Bounds on the magnetization of the Hubbard model on a chain with four-rings, pentagons and four sites per cell at n = 3/4

Spin-½ electrons move on an infinite one-dimensional lattice with sites A, B, C and D in each cell. Each cell's bonds, with the far end's cell offset in brackets, are of four types:
  α: A–D
  β: B–D, C–D
  γ: B–D(1), D–C(1)
  δ: C–B(1)
Coordination numbers are 1 for A, 3 for B and C, and 5 for D.

  H = −Σ_bonds t T_ij + Σ_sites U d_i,

with T_ij = Σ_σ (c†_iσ c_jσ + h.c.), n_i = n_i↑ + n_i↓ and d_i = n_i↑ n_i↓. Here t = 1 and U = 10. There are n = 3/4 electrons per site, or 3 per cell. Let m be twice the total Sᶻ per site, and e(m) the lowest energy per site at that m. How large can m be in a ground state, with and without a field term −b m?

Bounds are rounded outwards (lower ones down, upper ones up), the lines' intercepts down and trial values Φ up. Percentages come from the printed numbers, and the percentage of saturation is rounded up.

Lower bounds come from Anderson's argument. In a symmetry-averaged state equivalent terms have equal means, so one cell of H − μ Σ n_i − 2bSᶻ has the same mean as any cluster operator h with the same total coefficient for each type of term. That mean is at least the lowest level of h over all particle numbers, or the sum of these if several clusters share h. The equivalent sites are B ~ C. The coefficients are optimized on the sites C0 B1 D1 D2 (I) and A0 C0 D0 B1 (II), and then on C0 A1 B1 D1 C2 D2 B3, there with T_ij and S_i·S_j allowed on further pairs (S_i the spin at i), in 4 s a point. Sites are named by position, so B1 is site B of cell 1. Upper bounds are from matrix-product states of bond dimension up to 56. The gap between the two is given relative to the energy 0.730 that the lowest trial state gains over uncorrelated sites, filled at random so as to minimize just the on-site terms. These have energy 0.

At m = 1/12, with sites numbered from 1 as listed, the coefficients on four sites, at μ = 1.22 and b = 0.1, round to
  h on I = −1.66 T_23 − 2 T_24 − 0.98 T_12 + 0.75 d_1 + 18.12 d_2 + 2.11 d_3 + 4.27 d_4 − 0.01 n_1 − 2.18 n_2 − 0.39 n_3 − 0.68 n_4 − 0.29 Sᶻ_2 − 0.01 Sᶻ_4.
  h on II = −T_13 − 0.34 T_23 − 0.02 T_24 + 10 d_1 + 1.13 d_2 + 3.62 d_3 − 1.22 n_1 − 0.26 n_2 + 0.01 n_4 − 0.15 n_3 − 0.2 Sᶻ_1 − 0.12 Sᶻ_2 + 0.01 Sᶻ_4 − 0.19 Sᶻ_3.
With 0, 1, 2, … electrons the lowest levels are about 0.00, −4.34, −6.009, −6.007, −5.85, −5.01, −2.99, 2.09, 18.73 on I; 0.00, −1.94, −2.386, −2.389, −2.384, −2.354, −1.37, 2.45, 11.51 on II. The proved minima give e ≥ [−6.0087 − 2.3886 + 1.22 × 3 + 0.1 × 1/3]/4 ≥ −1.176. A separate certificate, not shown, has less rounded coefficients, and its own minima over all particle numbers give −1.175.

At m = 7/12, the coefficients on four sites, at μ = 0.82 and b = 0.87, round to
  h on I = −1.94 T_23 − 2 T_24 − 0.99 T_12 + 0.85 d_1 + 18.8 d_2 + 3.44 d_3 + 3.84 d_4 + 0.09 n_1 − 1.68 n_2 − 0.18 n_3 − 0.22 n_4 − 0.26 Sᶻ_1 − 3.2 Sᶻ_2 − 0.65 Sᶻ_3 − 0.67 Sᶻ_4.
  h on II = −T_13 − 0.06 T_23 − 0.01 T_24 + 10 d_1 + 0.35 d_2 + 2.72 d_3 − 0.82 n_1 − 0.05 n_2 − 0.42 n_3 − 1.74 Sᶻ_1 − 0.02 Sᶻ_2 − 0.42 Sᶻ_3.
The levels are about 0.00, −5.15, −5.789, −5.788, −5.42, −4.17, −0.97, 3.68, 22.95 on I; 0.00, −2.29, −2.390, −2.396, −2.396, −2.388, −2.07, 0.31, 10.49 on II. The proved minima give e ≥ [−5.7890 − 2.3960 + 0.82 × 3 + 0.87 × 7/3]/4 ≥ −0.924. A separate certificate with less rounded coefficients gives −0.923.

The table's other lower bounds, including all those on 7 sites, come from separate certificates that are not shown. Unless stated otherwise, what follows uses the better lower bound in each row. Full polarization is m = 3/4. Each certificate holds at every m, as a line of slope b below e(m).
m | lower bound, 4 sites | lower bound, 7 sites | upper bound | gap | the better bound's line
0 | −1.178 | −0.937 | −0.729 | 28% | −0.937
1/12 | −1.175 | −0.937 | −0.730 | 28% | −0.938 + 0.005m
1/4 | −1.142 | −0.931 | −0.728 | 28% | −0.962 + 0.121m
5/12 | −1.063 | −0.898 | −0.708 | 26% | −1.037 + 0.333m
1/2 | −0.995 | −0.854 | −0.690 | 22% | −1.201 + 0.693m
7/12 | −0.923 | −0.793 | −0.664 | 18% | −1.247 + 0.777m
3/4 | −0.772 | −0.652 | −0.571 | 11% | –
At full polarization any large enough b will do, so no line is listed.

Without a field, no line may lie above a trial energy at the ground state's m. Here the state with m = 1/12 reaches −0.730, so m ≤ (−0.730 + 1.247)/0.777 ≤ 0.67. That is 90% of saturation at most. By convexity and spin reversal e(0) is the minimum, so full polarization costs at least −0.652 + 0.730 = 0.078 and at most −0.571 + 0.937 = 0.366 per site. To beat the state with m = 5/12, saturation needs b ≥ (−0.652 + 0.708)/(1/3) ≥ 0.168.

In a field, m minimizes e − bm. A line a + sm and a trial value Φ of e − bm then require a + (s − b)m ≤ Φ.
  At b = 0.5 the state with m = 7/12 reaches −0.955, so m ≥ (−0.955 + 0.937)/(0 − 0.5) ≥ 0.03.
  At b = 0.6 the state with m = 3/4 reaches −1.021, so m ≥ (−1.021 + 0.937)/(0 − 0.6) ≥ 0.14.
  At b = 0.2 or 0.3 the table's lines give no useful limit on m.

Convexity also brackets the field that holds a given m between chords (lower limits under 0.01 are left out):
  m = 1/12: b ≤ (−0.664 + 0.937)/0.5 ≤ 0.55
  m = 1/4: b ≤ (−0.571 + 0.931)/0.5 ≤ 0.72
  m = 5/12: b ≤ (−0.571 + 0.898)/(1/3) ≤ 0.99
  m = 1/2: b ≤ (−0.571 + 0.854)/0.25 ≤ 1.14
  m = 7/12: b ≤ (−0.571 + 0.793)/(1/6) ≤ 1.34